Raising a lower bound a few operators at a time: 5 electrons in 4 orbitals of OF at 1.70 Å

OF, with its nuclei 1.70 Å apart along z. We keep 5 electrons in 4 atom-centred combinations of ROHF/cc-pVTZ orbitals of the doublet, and freeze the other 12. They are 1 = px(O), 2 = p(O→F), 3 = p(F→O), 4 = py(O).

Let a_p and b_p remove an up and a down electron from orbital p, and E_pq = a_p†a_q + b_p†b_q. Then H = Σ h_pq E_pq + ½ Σ (pq|rs) (E_pq E_rs − δ_qr E_ps) is defined by these rounded integrals, with h_pq = h_qp and (pq|rs) = (qp|rs) = (rs|pq). Any others are set to zero. That can drop small repulsion integrals, apart from their mean field, which we add to h. With that and the rounding, this H is only a model of the active space. Energies are in millihartree.
h11 = −3154, h22 = −3241, h33 = −2296, h44 = −3183, h23 = −156
(11|11) = 822, (11|22) = 742, (11|33) = 328, (11|44) = 750, (22|22) = 841, (22|33) = 387, (22|44) = 752, (33|33) = 957, (33|44) = 335, (44|44) = 846
(12|12) = 45, (14|14) = 41, (23|23) = 9, (24|24) = 45
(11|23) = −8, (33|23) = −5, (44|23) = −9
(24|34) = −2

E₀ is the lowest energy of this finite-basis H for N↑ = 3 up and N↓ = 2 down electrons. Write u_p = a_p†a_p and d_p = b_p†b_p for the occupations. ⟨H⟩ is linear in the moments, the expectation values of normal-ordered products, which make up the reduced density matrices (RDMs). As H is real, we can take the state to be real, so that a product and its adjoint have the same moment. Minimizing ⟨H⟩ over all values of the moments that meet a chosen set of necessary conditions is a semidefinite program, and gives a lower bound (the variational 2-RDM method, or bootstrap).

The N-representability conditions that we impose are:
- Sum rules: ⟨(N↑ − 3)X⟩ = ⟨(N↓ − 2)X⟩ = 0, where X is 1, a_p†a_q or b_p†b_q.
- Products of occupations have the moments of some probability distribution over determinants. Any other moment has the box bounds ±0.5.
- The square O†O has ⟨O†O⟩ ≥ 0 for every real combination O of the operators in a chosen basis, so that their moment matrix ⟨A†B⟩ is positive semidefinite. It has a block for each way of changing N↑ and N↓: a†a (with b†b and 1), a†b, b†a, aa, ba, bb, a†a†, a†b†, b†b†, a, b, a† and b†. Complete blocks give the P (pair), Q (hole pair) and G (particle–hole) conditions.

This H is small enough to diagonalize, so we do that first. To make a trial state, we take the main kets of the exact lowest state, and optimize and round their amplitudes. This trial state, which we don't normalize, gives an upper bound. In its kets, pq creates the singlet pair a_p†b_q† + a_q†b_p†, pp creates a_p†b_p†, and a lone p creates a_p†.
ψ = 50|11 23 4⟩ + 31|11 33 4⟩ + 18|11 22 4⟩ + 9|11 24 3⟩ − 2|22 33 4⟩
Its energy is U ≈ −9397.503, and its correlation energy, counted from the determinant of its most occupied natural orbitals, is 80. The orbitals hold 2.00, 0.89, 1.12 and 1.00 electrons, each rounded separately. By the gap we mean U minus the lower bound, and by a gain or loss a rise or fall of the lower bound. We also solve with complete blocks beforehand, and use that bound and E₀ to judge our progress and decide when to stop.

We start with an empty basis. The bound is then −9906.

At each step we look for single operators or small groups that would rule out the current minimizer, and shortlist them, mainly by cheap estimates that use ψ. We try each candidate by solving again, and keep the one that raises the bound most per operator. Those that we show or work through are picked afterwards: the winner, and a sample that favours large gains and violations. Choices are made before rounding, and ties or very near ties are broken arbitrarily. Gains, losses and computed bounds follow from the rounded gaps, so a very small gain or loss shows as zero. Moments, matrix entries, weights and other diagnostics are each rounded from unrounded values, so they can disagree in the last digits, or show as zero when small. Numbers are computed in floating point unless they are called proved. Proved bounds are rounded outwards, and the windows between them come from the printed numbers, as do percentages. By the minimizer we mean the optimal moments, taken near their analytic centre if they aren't unique.

In tables, O combines the new operators, and perhaps some already in the basis, so that its square has a negative average at the minimizer.

Step 1. The gap is 508. We try 14 candidates, and show 6.
The off-diagonal moments that lower the minimizer's energy most, relative to ψ, are ⟨a1†b2†b1a2⟩ = −0.5 (0.00 in ψ; coefficient 90 in ⟨H⟩, counting every term with this moment), ⟨a2†b2†b4a4⟩ = −0.5 (0.00 in ψ; coefficient 90 in ⟨H⟩), ⟨a1†b1†b2a2⟩ = −0.5 (−0.01 in ψ; coefficient 90 in ⟨H⟩) and ⟨a1†b4†b1a4⟩ = −0.5 (0.00 in ψ; coefficient 82 in ⟨H⟩).
add | O | ⟨O†O⟩ | in ψ | gain
a2†b4, a4†b2 | a2†b4 − a4†b2 | −1.0 | 0 | 45
b2†a2, b2†a3 | b2†a2 − b2†a3 | −2.0 | 0.09 | 10
b1a1, b2a2, b4a4 | b1a1 + b4a4 + 0.6 b2a2 | −1.8 | 1.0 | 91
a1†b1†, a2†b2† | a1†b1† + a2†b2† | −1.0 | 0.15 | 45
a1†b4†, a4†b1† | a1†b4† + a4†b1† | −1.0 | <0.01 | 41
a2†b2†, a4†b4† | a2†b2† + a4†b4† | −1.0 | 0.17 | 45
We keep b1a1, b2a2 and b4a4.

The dual solution is a certificate: it writes ⟨H⟩ as the bound plus nonnegative terms, such as weighted squares. A term's slack is its value in ψ, so the slacks add up to the gap and show where the bound, or ψ, falls short. In a tight certificate, an operator's square can therefore have a large weight only if the operator nearly annihilates ψ. A certificate's split into squares isn't unique, so squares that we quote in different places can come from different splits.

Step 2. The gap is 417. We try 14 candidates, and show 10.
(a) The minimizer has ⟨a1†b4†b1a4⟩ = −0.5 (0.00 in ψ; coefficient 82 in ⟨H⟩), ⟨d1⟩ = 0.23 (1.00 in ψ), ⟨d4⟩ = 0.07, ⟨u1d1⟩ = 0.23 and ⟨u4d4⟩ = 0.07. For O = a1†b1 − a4†b4,
⟨O†O⟩ = [⟨d1⟩ − ⟨u1d1⟩] + [⟨d4⟩ − ⟨u4d4⟩] + 2⟨a1†b4†b1a4⟩ = 0.00 + 0.00 − 1.00 = −1.00, against 0.01 in ψ.
Adding a1†b1 and a4†b4 would constrain ⟨a1†b4†b1a4⟩, whose box-bound term has slack 41. They gain 39.
(b) The minimizer has ⟨a1†b2†b1a2⟩ = −0.5 (0.00 in ψ; coefficient 90 in ⟨H⟩), ⟨u2⟩ = 1 (0.52 in ψ), ⟨d2⟩ = 0.70 (0.36 in ψ), ⟨u1⟩ = 1, ⟨u1d2⟩ = 0.70 and ⟨u2d1⟩ = 0.23. For O = a1†b2† + a2†b1†,
⟨O†O⟩ = [1 − ⟨u1⟩ − ⟨d2⟩ + ⟨u1d2⟩] + [1 − ⟨u2⟩ − ⟨d1⟩ + ⟨u2d1⟩] + 2⟨a1†b2†b1a2⟩ = 0.00 + 0.00 − 1.00 = −1.00, against 0 in ψ.
Adding a1†b2† and a2†b1† would constrain ⟨a1†b2†b1a2⟩, whose box-bound term has slack 45. They gain 44.
(c) The minimizer has ⟨u2d2⟩ = 0.70 (0.06 in ψ). For O = a1†b1 − a2†b2,
⟨O†O⟩ = [⟨d1⟩ − ⟨u1d1⟩] + [⟨d2⟩ − ⟨u2d2⟩] + 2⟨a1†b2†b1a2⟩ = 0.00 + 0.00 − 1.00 = −1.00, against 0.30 in ψ.
Adding a1†b1 and a2†b2 would constrain ⟨a1†b2†b1a2⟩, whose box-bound term has slack 45. They gain 43.
Gains from other candidates: a2†a4 and b2†b4 → 37; a2†b2 and a4†b4 → 43; b2†a2 and b2†a3 → 9; b2a3 → 6; a1†b4† and a4†b1† → 41; a2†b2†, a2†b3† and a3†b2† → 23; a2†b2† and a3†b2† → 9.
We keep a1†b2† and a2†b1†. Since a1†b2† puts an electron into the nearly full px(O), it nearly annihilates ψ, and its square averages to about 0 there. The new certificate has a1†b2† in the square of a2†b1† + 0.9 a1†b2†, with weight 50, and its cross terms with a1†b2† supply all of the coefficient 90 of ⟨a1†b2†b1a2⟩ in ⟨H⟩.

Step 3. The gap is 373. We try 12 candidates, and show 6.
Slack in each block or other part of the certificate, leaving out any that rounds to zero: box bounds 199, determinants 116, ba 58.
Terms with most slack, taking at most one from each block: 360⟨u1u3u4d1d3⟩ has 62; the square of b1a1 + 0.8 b2a2 + 0.74 b4a4 with weight 56 has 57; 82(0.5 + ⟨a1†b4†b1a4⟩) has 41.
Off the diagonal, the energy is lowered most by ⟨a1†b4†b1a4⟩ = −0.5 (0.00 in ψ; coefficient 82 in ⟨H⟩), ⟨a2†b4†b2a4⟩ = −0.5 (−0.07 in ψ; coefficient 90 in ⟨H⟩), ⟨b2†b3⟩ = 0.5 (0.39 in ψ; coefficient −312 in ⟨H⟩) and ⟨a1†b1†b2a2⟩ = −0.38 (−0.01 in ψ; coefficient 90 in ⟨H⟩).
The minimizer has ⟨d2a2†a3⟩ = −0.5 (0.13 in ψ; coefficient 0 in ⟨H⟩), ⟨d2⟩ = 0.75 (0.36 in ψ), ⟨u2⟩ = 0.96 (0.52 in ψ), ⟨u3⟩ = 0.09, ⟨u2d2⟩ = 0.71, ⟨u3d2⟩ = 0.04 and ⟨a2†a3⟩ = 0.5. For O = a2†b2† + 0.9 a3†b2†,
⟨O†O⟩ = [1 − ⟨u2⟩ − ⟨d2⟩ + ⟨u2d2⟩] + 0.81[1 − ⟨u3⟩ − ⟨d2⟩ + ⟨u3d2⟩] + 1.8[⟨d2a2†a3⟩ − ⟨a2†a3⟩] = 0.00 + 0.16 − 1.80 = −1.64, against 0.04 in ψ.
Adding a2†b2† and a3†b2† would constrain ⟨a2†a3⟩ and ⟨d2a2†a3⟩, whose box-bound terms have slack 10 + 2 = 12. They gain 10, though neither helps alone.
Other candidates:
add | O | ⟨O†O⟩ | in ψ | gain
a2†a4, b2†b4 | a2†a4 + b2†b4 | −0.91 | 0.36 | 28
a4†a1, b4†b1 | a4†a1 + 0.8 b4†b1 | −0.67 | 0.64 | 23
a2†b2, a4†b4 | a2†b2 − a4†b4 | −1.0 | 0.18 | 38
b2†a2, b2†a3 | b2†a3 − 0.9 b2†a2 | −1.5 | 0.06 | 9
b2†a2, b2†a3, b3†a3 | b2†a3 − 0.9 b2†a2 + 0.7 b3†a3 | −2.8 | 0.36 | 21
We keep a2†b2 and a4†b4. The new certificate has a2†b2 in the square of a2†b2 − 0.91 a4†b4, with weight 49, and its cross terms with a2†b2 supply all of the coefficient 90 of ⟨a2†b4†b2a4⟩ in ⟨H⟩.

Step 4. The gap is 335. We try 13 candidates, and show 7.
Gains from some candidates: a4†a1 and b4†b1 → 8; a1†b1 → 15; a2†b3 → 7; a3†b2 → 5; b2†a2 and b2†a3 → 8; b3a3 → 8; a2†b2†, a2†b3† and a3†b2† → 22.
A larger group can help where its members can't. So when progress is slow, we may also add many of a block's operators at once, and repeatedly drop those that the certificate needs least. Of the groups along the way that are small enough for one step (never over 14) and keep over 15% of the gain that the pruning starts with, we take the one that gains most per operator. Blocks that are hardly violated or lack fewer than four operators are left out. A dash means that the operators added gain too little to be worth pruning, or that pruning left no such group.
block | lowest eigenvalue if complete | missing operators | gain from all | group left by pruning | its gain | per operator
a†a | −2.3 | 33 | 301 | 1, a2†a3, u3, b2†b3, b3†b2, d3 | 168 | 28
a†b | −1.1 | 14 | 188 | a2†b1, a2†b3, a2†b4, a3†b1, a3†b2, a3†b3, a3†b4 | 112 | 16
b†a | −1.4 | 16 | 59 | b1†a1, b2†a1, b2†a2, b2†a3, b2†a4, b3†a1, b3†a2, b3†a3, b3†a4, b4†a4 | 50 | 5.0
aa | −0.15 | 6 | 1 | – | – | –
ba | −1.0 | 13 | 67 | b4a1, b3a2, b2a3, b3a3, b1a4 | 44 | 8.8
bb | −0.50 | 6 | 18 | – | – | –
a†b† | −1.4 | 14 | 244 | a1†b1†, a1†b3†, a1†b4†, a2†b2†, a2†b3†, a2†b4†, a3†b1†, a3†b2†, a3†b3†, a3†b4†, a4†b1†, a4†b2†, a4†b3†, a4†b4† | 244 | 17
b†b† | −0.50 | 6 | 18 | – | – | –
b | −0.16 | 4 | 0 | – | – | –
a† | −0.30 | 4 | 25 | – | – | –
b† | −0.10 | 4 | 1 | – | – | –
We keep the constant, a2†a3, u3, b2†b3, b3†b2 and d3.

Step 5. The gap is 166.9. We try 21 candidates, and show 11.
Slack by part: box bounds 64, determinants 9, a†a 51, ba 43.
Terms with most slack: the square of b2a2 + 0.91 b1a1 + 0.91 b4a4 with weight 49 has 43; 82(0.5 + ⟨a1†b4†b1a4⟩) has 41.
(a) The minimizer has ⟨d3a2†a3⟩ = 0.47 (0.28 in ψ; coefficient −10 in ⟨H⟩), ⟨u2⟩ = 0.54, ⟨u3⟩ = 0.52, ⟨d3⟩ = 0.58 and ⟨u2u3⟩ = 0.06. For O = d3 − 0.8 a2†a3 − 0.8 a3†a2,
⟨O†O⟩ = ⟨d3⟩ + 0.64[⟨u3⟩ − ⟨u2u3⟩] + 0.64[⟨u2⟩ − ⟨u2u3⟩] − 3.2⟨d3a2†a3⟩ = 0.58 + 0.29 + 0.31 − 1.50 = −0.32, against 0.36 in ψ.
Adding a3†a2 gains 38.3.
(b) The minimizer has ⟨a3†b4†b2a4⟩ = 0.5 (0.03 in ψ; coefficient −4 in ⟨H⟩), ⟨u4d4⟩ = 0.46 (0.00 in ψ), ⟨d2⟩ = 0.42, ⟨d4⟩ = 0.49 and ⟨u3d2⟩ = 0.42. For O = a3†b2 + a4†b4,
⟨O†O⟩ = [⟨d2⟩ − ⟨u3d2⟩] + [⟨d4⟩ − ⟨u4d4⟩] − 2⟨a3†b4†b2a4⟩ = 0.00 + 0.03 − 1.00 = −0.97, against 0.01 in ψ.
Adding a3†b2 gains 8.4.
(c) The minimizer has ⟨d2a2†a3⟩ = −0.5 (0.13 in ψ; coefficient 0 in ⟨H⟩) and ⟨a2†a3⟩ = 0.47. For O = a3†a2 + d2 − 0.9 u3,
⟨O†O⟩ = [⟨u2⟩ − ⟨u2u3⟩] + ⟨d2⟩ + 0.81⟨u3⟩ + 2⟨d2a2†a3⟩ − 1.8⟨a2†a3⟩ − 1.8⟨u3d2⟩ = 0.48 + 0.42 + 0.42 − 1.00 − 0.85 − 0.76 = −1.29, against 0.25 in ψ.
Adding a3†a2 and d2 gains 48.4, and separately they gain 38.3 and 8.0.
Gains from other candidates: u1 → 4.2; a1†b1 → 37.5; a2†b3 → 8.5; a2†b3 and a3†b2 → 21.5; b2†a2 and b2†a3 → 11.6; a1†b3† → 3.3; a2†b2†, a2†b3† and a3†b2† → 19.7; a2†b2† and a3†b2† → 12.4.
We keep a3†a2, which moves an electron from p(O→F) to p(F→O).

Step 6. The gap is 128.6. We try 20 candidates, and show 8.
(a) The minimizer has ⟨a2†b3†b4a4⟩ = 0.5 (0.00 in ψ; coefficient −4 in ⟨H⟩), ⟨a1†b1†b4a4⟩ = −0.38 (0.00 in ψ; coefficient 82 in ⟨H⟩), ⟨u1d1⟩ = 0.34 (1.00 in ψ), ⟨u2d3⟩ = 0.49, ⟨u4d4⟩ = 0.47 and ⟨a1†b1†b3a2⟩ = 0. For O = b4a4 + 0.7 b1a1 − 0.7 b3a2,
⟨O†O⟩ = ⟨u4d4⟩ + 0.49⟨u1d1⟩ + 0.49⟨u2d3⟩ + 1.4⟨a1†b1†b4a4⟩ − 1.4⟨a2†b3†b4a4⟩ − 0.98⟨a1†b1†b3a2⟩ = 0.47 + 0.17 + 0.24 − 0.53 − 0.70 + 0.00 = −0.35, against 0.70 in ψ.
Adding b3a2 would constrain ⟨a2†b3†b4a4⟩, whose box-bound term has slack 2. It gains 0.1.
(b) The minimizer has ⟨a3†b4†b2a4⟩ = 0.5 (0.03 in ψ; coefficient −4 in ⟨H⟩), ⟨d2⟩ = 0.51, ⟨d4⟩ = 0.56 and ⟨u3d2⟩ = 0.48. For O = a3†b2 + 0.9 a4†b4,
⟨O†O⟩ = [⟨d2⟩ − ⟨u3d2⟩] + 0.81[⟨d4⟩ − ⟨u4d4⟩] − 1.8⟨a3†b4†b2a4⟩ = 0.03 + 0.07 − 0.90 = −0.80, against 0.018 in ψ.
Adding a3†b2 would constrain ⟨d2a2†a3⟩ and ⟨a3†b4†b2a4⟩, whose box-bound terms have slack 10 + 2 = 12. It gains 8.3.
(c) The minimizer has ⟨a1†b4†b1a4⟩ = −0.5 (0.00 in ψ; coefficient 82 in ⟨H⟩) and ⟨d1⟩ = 0.44 (1.00 in ψ). For O = a1†b1 − a4†b4,
⟨O†O⟩ = [⟨d1⟩ − ⟨u1d1⟩] + [⟨d4⟩ − ⟨u4d4⟩] + 2⟨a1†b4†b1a4⟩ = 0.10 + 0.09 − 1.00 = −0.81, against 0.015 in ψ.
Adding a1†b1 would constrain ⟨a1†b4†b1a4⟩, whose box-bound term has slack 41. It gains 31.0.
Gains from other candidates: d2 → 10.1; a2†b3 → 7.8; b2†a2 and b2†a3 → 8.4; a2†b2† and a3†b2† → 11.4; a3†b1† → 0.5.
We keep a1†b1, which flips the spin in px(O). The new certificate has a1†b1 in the square of a1†b1 − 0.84 a4†b4 − 0.1 a2†b2, with weight 49, and its cross terms with a1†b1 supply all of the coefficient 82 of ⟨a1†b4†b1a4⟩ in ⟨H⟩.

If a square averages to −v at the minimizer, forcing it up to zero should raise the bound by about kv²/2, where k is its stiffness. A new operator often gains more than that, since it allows other squares too. One extra solve gives the stiffness of every square: 1/k = gᵀ(∇²Φ)⁻¹g, where g is the gradient of that average with respect to the independent moments, and Φ = −μ Σ log det is the interior-point solver's barrier, summed over the blocks and scalar inequalities, at the central path's point with μ = gap/200. These estimates can be a poor guide, so we leave them out at steps where box bounds account for much of the gap.

Step 7. The gap is 97.6. We try 20 candidates, and show 10.
Slack by part: box bounds 23, determinants 11, a†a 16, a†b 5, ba 43.
Off the diagonal, the energy is lowered most by ⟨a1†b2†b1a2⟩ = −0.25 (0.00 in ψ; coefficient 90 in ⟨H⟩), ⟨a1†b1†b4a4⟩ = −0.27 (0.00 in ψ; coefficient 82 in ⟨H⟩), ⟨a2†b4†b2a4⟩ = −0.25 (−0.07 in ψ; coefficient 90 in ⟨H⟩) and ⟨a1†b4†b1a4⟩ = −0.15 (0.00 in ψ; coefficient 82 in ⟨H⟩).
The minimizer has ⟨d4a2†a3⟩ = 0.5 (0.00 in ψ; coefficient −18 in ⟨H⟩), ⟨u2⟩ = 0.59, ⟨u3⟩ = 0.71, ⟨d4⟩ = 0.56 and ⟨u2u3⟩ = 0.30. For O = d4 − 0.9 a3†a2 − 0.7 a2†a3,
⟨O†O⟩ = ⟨d4⟩ + 0.81[⟨u2⟩ − ⟨u2u3⟩] + 0.49[⟨u3⟩ − ⟨u2u3⟩] − 3.2⟨d4a2†a3⟩ = 0.56 + 0.23 + 0.20 − 1.60 = −0.61, against 0.66 in ψ.
Adding d4 would give the enlarged matrix the lowest eigenvalue −0.43, whose eigenvector's square has stiffness 45, which suggests a gain of 4.2. It gains 9.3.
Other candidates:
add | lowest eigenvector of the enlarged matrix | eigenvalue −v | eigenvector's square in ψ | k | kv²/2 | gain
u2 | 0.6 u2 + 0.4 b3†b2 + 0.4 b2†b3 − 0.4 d3 + … | −0.31 | 0.092 | 290 | 14 | 15.1
d1 | 0.7 d1 − 0.4 b2†b3 − 0.4 a3†a2 − 0.3 b3†b2 + … | −0.51 | 0.20 | 19 | 2.5 | 10.0
d2 | 0.7 d2 + 0.5 a3†a2 + 0.4 a2†a3 − 0.3 + … | −0.63 | 0.13 | 190 | 38 | 9.9
a2†b3 | 0.7 a2†b3 + 0.5 a4†b4 − 0.5 a2†b2 + 0.04 a1†b1 | −0.71 | 0.013 | 62 | 16 | 9.1
a3†b2 | 0.7 a3†b2 + 0.5 a4†b4 − 0.5 a2†b2 + 0.04 a1†b1 | −0.69 | 0.12 | 62 | 15 | 8.8
b2†a2, b2†a3 | 0.8 b2†a3 − 0.6 b2†a2 | −0.49 | 0.027 | 240 | 29 | 8.0
b3a2 | 0.7 b4a4 − 0.6 b3a2 + 0.4 b1a1 + 0.1 b2a2 | −0.16 | 0.30 | 14 | 0.2 | 0.3
a2†b2†, a3†b2† | 0.8 a2†b2† + 0.6 a3†b2† | −0.66 | 0.013 | 260 | 57 | 12.0
a3†b1† | 0.7 a3†b1† − 0.5 a1†b2† − 0.4 a2†b1† | −0.069 | 0 | 6.9 | <0.1 | 0.4
We keep u2, which counts the up electrons in p(O→F). To see why u2 and d3 go together, note that u2|11 23 4⟩ = d3|11 23 4⟩. So this ket of ψ is annihilated by u2 − d3. Its square averages to 0.25 in ψ, against 0.52 for u2 alone. The new certificate has u2 in the square of u3 − 0.81 a3†a2 + 0.71 d3 + 0.62 a2†a3 − 0.6 u2 + …, with weight 118, and its cross terms with u2 supply −87 of the coefficient −312 of ⟨a2†a3⟩ in ⟨H⟩.

Step 8. The gap is 82.5. We try 18 candidates, and show 10.
Terms with most slack: the square of b2a2 + 0.91 b1a1 + 0.91 b4a4 with weight 49 has 43; the square of d3 + 0.86 u3 + 0.39 b2†b3 − 1.22 + … with weight 279 has 10; 16(0.5 + ⟨d2a2†a3⟩) has 10.
(a) The minimizer has ⟨a3†b4†b2a4⟩ = 0.5 (0.03 in ψ; coefficient −4 in ⟨H⟩), ⟨u4d4⟩ = 0.33 (0.00 in ψ), ⟨d2⟩ = 0.45, ⟨d4⟩ = 0.45 and ⟨u3d2⟩ = 0.43. For O = a3†b2 + 0.9 a4†b4,
⟨O†O⟩ = [⟨d2⟩ − ⟨u3d2⟩] + 0.81[⟨d4⟩ − ⟨u4d4⟩] − 1.8⟨a3†b4†b2a4⟩ = 0.02 + 0.10 − 0.90 = −0.78, against 0.018 in ψ.
Adding a3†b2 would give eigenvalue −0.69 and stiffness 74, so we expect 18. It gains 8.8.
(b) The minimizer has ⟨d2a2†a3⟩ = −0.5 (0.13 in ψ; coefficient 0 in ⟨H⟩), ⟨u2⟩ = 0.57, ⟨u3⟩ = 0.62, ⟨u2u3⟩ = 0.18 and ⟨a2†a3⟩ = 0.33. For O = a3†a2 + d2 − 0.8 u3,
⟨O†O⟩ = [⟨u2⟩ − ⟨u2u3⟩] + ⟨d2⟩ + 0.64⟨u3⟩ + 2⟨d2a2†a3⟩ − 1.6⟨a2†a3⟩ − 1.6⟨u3d2⟩ = 0.39 + 0.45 + 0.40 − 1.00 − 0.53 − 0.69 = −0.98, against 0.31 in ψ.
Adding d2 would give eigenvalue −0.62 and stiffness 220, so we expect 42. It gains 10.0.
(c) The minimizer has ⟨u2d2⟩ = 0.16. For O = a2†b2† + 0.9 a3†b2†,
⟨O†O⟩ = [1 − ⟨u2⟩ − ⟨d2⟩ + ⟨u2d2⟩] + 0.81[1 − ⟨u3⟩ − ⟨d2⟩ + ⟨u3d2⟩] + 1.8[⟨d2a2†a3⟩ − ⟨a2†a3⟩] = 0.14 + 0.29 − 1.49 = −1.06, against 0.04 in ψ.
Adding a2†b2† and a3†b2† would give eigenvalue −0.59 and stiffness 290, so we expect 50. They gain 9.7, though neither helps alone.
Gains from other candidates: u1 → 3.4; d1 → 7.3; a2†b3 → 2.5; a3†b3 → 0.0; b2†a2 and b2†a3 → 8.7; b2†a2, b2†a3 and b3†a2 → 11.8; b2†a2, b2†a3 and b4†a4 → 11.1.
We keep d2, which counts the down electrons in p(O→F).

Step 9. The gap is 72.5. We try 17 candidates, and show 6.
Slack by part: box bounds 10, determinants 2, a†a 11, a†b 7, ba 43.
Off the diagonal, the energy is lowered most by ⟨a1†b1†b4a4⟩ = −0.31 (0.00 in ψ; coefficient 82 in ⟨H⟩), ⟨a1†b1†b2a2⟩ = −0.15 (−0.01 in ψ; coefficient 90 in ⟨H⟩), ⟨a1†b2†b1a2⟩ = −0.13 (0.00 in ψ; coefficient 90 in ⟨H⟩) and ⟨a2†b4†b2a4⟩ = −0.20 (−0.07 in ψ; coefficient 90 in ⟨H⟩).
add | eigenvector | −v | in ψ | k | kv²/2 | gain
u1 | 0.7 u1 − 0.4 a3†a2 − 0.4 a2†a3 − 0.2 + … | −0.16 | 0.033 | 23 | 0.3 | 4.6
u4 | 0.7 u4 − 0.4 b2†b3 − 0.4 d3 − 0.3 + … | −0.11 | 0.030 | 44 | 0.3 | 4.6
d1 | 0.7 d1 + 0.4 a2†a3 − 0.4 b2†b3 − 0.3 b3†b2 + … | −0.38 | 0.18 | 12 | 0.9 | 3.6
a2†b3 | 0.7 a4†b4 + 0.7 a2†b3 − 0.3 a2†b2 − 0.03 a1†b1 | −0.46 | 0.031 | 64 | 6.8 | 2.4
a3†b4, a4†b2 | 0.8 a3†b4 + 0.7 a4†b2 | −0.44 | 0 | 52 | 5.0 | 1.9
b3a2 | 0.6 b4a4 − 0.6 b3a2 + 0.4 b2a2 + 0.3 b1a1 | −0.29 | 0.18 | 17 | 0.7 | 1.0
We keep u1, which counts the up electrons in px(O).

Step 10. The gap is 67.9. We try 16 candidates, and show 9.
add | eigenvector | −v | in ψ | k | kv²/2 | gain
a4†a3, b2†b4, b4†b2 | 0.7 a4†a3 − 0.5 b4†b2 − 0.4 b2†b4 | −0.60 | 0.10 | 54 | 10 | 3.4
d1 | 0.7 d1 − 0.4 b2†b3 + 0.3 a2†a3 − 0.3 b3†b2 + … | −0.43 | 0.19 | 13 | 1.2 | 4.1
d4 | 0.7 d4 − 0.4 a2†a3 + 0.3 b2†b3 − 0.3 u3 + … | −0.42 | 0.13 | 14 | 1.2 | 4.1
a2†b3 | 0.7 a4†b4 + 0.7 a2†b3 − 0.3 a2†b2 + … | −0.46 | 0.032 | 68 | 7.2 | 2.4
a3†b2 | 0.7 a3†b2 + 0.7 a4†b4 − 0.09 a1†b1 + … | −0.44 | 0.010 | 41 | 4.0 | 2.5
a3†b3 | 0.6 a2†b2 − 0.6 a4†b4 − 0.4 a1†b1 + 0.3 a3†b3 | −0.032 | 0.0067 | 16 | <0.1 | 0.0
b3a2 | 0.6 b4a4 − 0.6 b3a2 + 0.4 b2a2 + 0.3 b1a1 | −0.27 | 0.19 | 15 | 0.5 | 1.1
a1†b1†, a4†b4† | 0.7 a1†b1† + 0.7 a4†b4† | −0.36 | <0.001 | 230 | 15 | 8.2
a1†b3† | 0.8 a1†b2† + 0.6 a1†b3† + 0.2 a2†b1† | −0.043 | 0 | 44 | <0.1 | 0.1
We keep d1, which counts the down electrons in px(O).

Step 11. The gap is 63.8. We try 14 candidates, and show 8.
(a) The minimizer has ⟨a2†b4†b3a4⟩ = 0.5 (−0.05 in ψ; coefficient −4 in ⟨H⟩), ⟨d3⟩ = 0.57, ⟨d4⟩ = 0.31, ⟨u2d3⟩ = 0.41 and ⟨u4d4⟩ = 0.23. For O = a4†b4 + 0.9 a2†b3,
⟨O†O⟩ = [⟨d4⟩ − ⟨u4d4⟩] + 0.81[⟨d3⟩ − ⟨u2d3⟩] − 1.8⟨a2†b4†b3a4⟩ = 0.08 + 0.13 − 0.90 = −0.69, against 0.25 in ψ.
Adding a2†b3 would give eigenvalue −0.47 and stiffness 72, so we expect 8.0. It gains 2.4.
(b) The minimizer has ⟨u4d4⟩ = 0.235 (0.00 in ψ), ⟨a2†b4†b2a4⟩ = −0.159 (−0.07 in ψ; coefficient 90 in ⟨H⟩), ⟨d2⟩ = 0.422, ⟨d4⟩ = 0.314, ⟨u2d2⟩ = 0.095, ⟨u3d3⟩ = 0.18, ⟨a2†b3†b2a3⟩ = 0.205 and ⟨a3†b4†b3a4⟩ = 0. For O = a4†b4 − 0.6 a2†b2 − 0.3 a3†b3,
⟨O†O⟩ = [⟨d4⟩ − ⟨u4d4⟩] + 0.36[⟨d2⟩ − ⟨u2d2⟩] + 0.09[⟨d3⟩ − ⟨u3d3⟩] + 1.2⟨a2†b4†b2a4⟩ + 0.6⟨a3†b4†b3a4⟩ − 0.36⟨a2†b3†b2a3⟩ = 0.079 + 0.118 + 0.035 − 0.191 + 0.000 − 0.074 = −0.033, against 0.0001 in ψ.
Adding a3†b3 would give eigenvalue −0.024 and stiffness 14, so we expect less than 0.1. It gains 0.0.
(c) The minimizer has ⟨a1†b1†b4a4⟩ = −0.40 (0.00 in ψ; coefficient 82 in ⟨H⟩), ⟨u1d1⟩ = 0.68 (1.00 in ψ), ⟨u1⟩ = 0.99, ⟨u4⟩ = 0.92 and ⟨d1⟩ = 0.69. For O = a1†b1† + a4†b4†,
⟨O†O⟩ = [1 − ⟨u1⟩ − ⟨d1⟩ + ⟨u1d1⟩] + [1 − ⟨u4⟩ − ⟨d4⟩ + ⟨u4d4⟩] + 2⟨a1†b1†b4a4⟩ = 0.00 + 0.00 − 0.80 = −0.80, against 0.001 in ψ.
Adding a1†b1† and a4†b4† would give eigenvalue −0.40 and stiffness 240, so we expect 19. They gain 9.1, though neither helps alone.
Gains from other candidates: a3†a4, a4†a3 and b2†b4 → 2.7; a4†a3, b2†b4 and b4†b2 → 3.3; a3†b2 → 2.6; b4a2, b2a4 and b3a4 → 2.1; b3a3 → 0.0.
We keep a1†b1† and a4†b4†. Since a1†b1† puts an electron into the nearly full px(O), it nearly annihilates ψ, and its square averages to only 0.0007 there. The new certificate has a1†b1† in the square of a1†b1† + 0.48 a4†b4†, with weight 34, and its cross terms with a1†b1† supply 32 of the coefficient 82 of ⟨a1†b1†b4a4⟩ in ⟨H⟩.

Steps 12 to 17, showing only what we keep:
step | gap | add | O | ⟨O†O⟩ | in ψ | gain
12 | 54.7 | a2†b2† | a4†b4† + 0.9 a2†b2† | −0.61 | 0.14 | 28.9
13 | 25.80 | a3†b2 | a3†b2 + 0.9 a4†b4 | −0.81 | 0.018 | 2.92
14 | 22.88 | a2†b3 | a4†b4 + 0.9 a2†b3 | −0.67 | 0.25 | 5.59
15 | 17.29 | a3†b2† | a4†b4† − 0.7 a3†b2† | −0.52 | 0.22 | 2.98
16 | 14.31 | a3†b3† | a3†b3† + 0.4 a3†b2† | −0.040 | 0.0007 | 5.32
17 | 8.99 | a2†b3† | a4†b4† − 0.7 a2†b3† | −0.55 | 0.15 | 1.99

With 27 operators added, the bound is −9404.50 and the gap is 7.00. We stop here to keep the program small.

To judge what completing one block would gain, we can add up kv²/2 over the negative eigenvectors that it would have at the last minimizer:
block | lowest eigenvalue | Σ kv²/2 | gain
a†a | −0.10 | 0.02 | 3.30
a†b | −0.10 | 1.9 | 4.41
b†a | −0.033 | 1.0 | 2.60
aa | 0.062 | 0 | 0.00
ba | −0.028 | 0.44 | 2.66
bb | −0.028 | 0.12 | 0.16
a†a† | −0.029 | 5.0 | 1.09
a†b† | −0.064 | 0.02 | 4.22
b†b† | −0.028 | 0.12 | 0.16
Completing every block, which gives all of P, Q and G, would leave a gap of 0.040. Adding the T1 and T2 conditions as well, ⟨O†O + OO†⟩ ≥ 0 for every cubic O, would leave 0.040.

To see which of the first 16 choices still matter, we take each out of the final basis in turn:
operators | gain when added | loss if removed now
b1a1, b2a2, b4a4 | 91 | 0.00
a1†b2†, a2†b1† | 44 | 8.37
a2†b2, a4†b4 | 38 | 83.7
1, a2†a3, u3, b2†b3, b3†b2, d3 | 168 | 166.8
a3†a2 | 38.3 | 26.6
a1†b1 | 31.0 | 40.2
u2 | 15.1 | 0.54
d2 | 10.0 | 0.29
u1 | 4.6 | 2.31
d1 | 4.1 | 3.19
a1†b1†, a4†b4† | 9.1 | 43.4
a2†b2† | 28.9 | 32.5
a3†b2 | 2.92 | 2.09
a2†b3 | 5.59 | 2.42
a3†b2† | 2.98 | 2.68
a3†b3† | 5.32 | 5.34

For a proof in whole numbers, we take the conditions that we chose, and leave out operators or split blocks wherever that loses little. We then search for whole numbers near their sum-of-squares certificate for 2⟨H⟩, by lattice reduction and simulated annealing. Each Gram matrix Z below is given by its lower triangle. It is positive semidefinite, since in Gaussian elimination every pivot is positive, and so Σ Z_AB ⟨A†B⟩ ≥ 0.

1: 868
u3: −695 662
d3: −630 597 598
b3†b2: 318 −296 −284 168
u1: −232 119 91 −63 116
a3†a2: 168 −191 −182 62 0 86
a2†a3: −134 165 128 −47 −2 −68 79
b2†b3: −191 133 144 −89 65 −15 −10 77
d2: 145 −110 −90 79 −59 0 5 −59 68
u2: 0 −52 −58 3 42 48 −41 22 −28 46
d1: −18 17 7 3 3 −10 12 −5 4 −5 4
Pivots: 868, 106, 60, 30, 2.8, 0.16, 6.6, 0.46, 0.12, 0.07, 0.006

a4†b4: 227
a3†b2: 4 166
a2†b2: −90 103 109
a1†b1: −82 0 20 81
a2†b3: 4 −46 −35 0 17
Pivots: 227, 166, 7.4, 27, 0.17

a3†b3†: 555
a4†b4†: 0 369
a1†b1†: 0 82 261
a3†b2†: 171 −4 0 170
a2†b2†: 34 90 90 116 146
a2†b3†: 62 −4 0 −34 −42 33
Pivots: 555, 369, 243, 117, 5.5, 0.23

a1†b2†: 303
a2†b1†: 110 40
Pivots: 303, 0.07

Sum rules: (N↑ − 3)(−28 a2†a3 − 36 b2†b3) + (N↓ − 2)(−36 a2†a3 − 28 b2†b3)
Subtract the averages of all these from 2⟨H⟩. For example, these coefficients of 2⟨H⟩ split as follows:
⟨a2†a3⟩: −624 = −396 (a†a) − 356 (a†b†) + 128 (sum rules)
⟨b2†b3⟩: −624 = −432 (a†a) − 70 (a†b) − 258 (a†b†) + 136 (sum rules)
⟨u1a2†a3⟩: −32 = −4 (a†a) − 28 (sum rules)
⟨u1b2†b3⟩: −32 = 4 (a†a) − 36 (sum rules)
⟨u4a2†a3⟩: −28 = −28 (sum rules)
⟨d1a2†a3⟩: −32 = 4 (a†a) − 36 (sum rules)
⟨a2†b3†b2a3⟩: 36 = 104 (a†a) − 68 (a†b†)
⟨a2†b4†b2a4⟩: 180 = 180 (a†b)
⟨u4b2†b3⟩: −36 = −36 (sum rules)
⟨d1b2†b3⟩: −32 = −4 (a†a) − 28 (sum rules)
The part of the remainder that has only occupations is −2745 − 5396⟨u1⟩ − 6395⟨u2⟩ − 3218⟨u3⟩ − 5997⟨u4⟩ − 6056⟨d1⟩ − 6664⟨d2⟩ − 3436⟨d3⟩ − 6224⟨d4⟩ + 1310⟨u1u2⟩ + 418⟨u1u3⟩ + 1418⟨u1u4⟩ + 1458⟨u1d1⟩ + 1299⟨u1d2⟩ + 474⟨u1d3⟩ + 1500⟨u1d4⟩ + 1025⟨u2u3⟩ + 1414⟨u2u4⟩ + 1454⟨u2d1⟩ + 1701⟨u2d2⟩ + 874⟨u2d3⟩ + 1504⟨u2d4⟩ + 670⟨u3u4⟩ + 622⟨u3d1⟩ + 990⟨u3d2⟩ + 165⟨u3d3⟩ + 670⟨u3d4⟩ + 1500⟨u4d1⟩ + 1504⟨u4d2⟩ + 670⟨u4d3⟩ + 1550⟨u4d4⟩ + 1386⟨d1d2⟩ + 642⟨d1d3⟩ + 1418⟨d1d4⟩ + 1181⟨d2d3⟩ + 1414⟨d2d4⟩ + 670⟨d3d4⟩.
Its lowest values on determinants are −18811 on u1u2u3d1d2, −18811 on u1u3u4d1d2, −18811 on u1u2u4d1d3, −18811 on u1u3u4d1d3, −18811 on u2u3u4d1d3, −18811 on u1u2u3d2d4, −18811 on u1u3u4d2d4 and −18811 on u1u3u4d3d4.
Every other moment cancels.
So E₀ ≥ −18811/2. The computed bound was −9404.50, so this shorter proof gives up 1.00.

With the trial state, we have proved −9405.50 ≤ E₀ ≤ −9397.50, a window of 8.00, or 10% of ψ's correlation energy. Our earlier diagonalization gave E₀ ≈ −9397.54, so the lower bound is off by 7.96 and the upper by 0.04.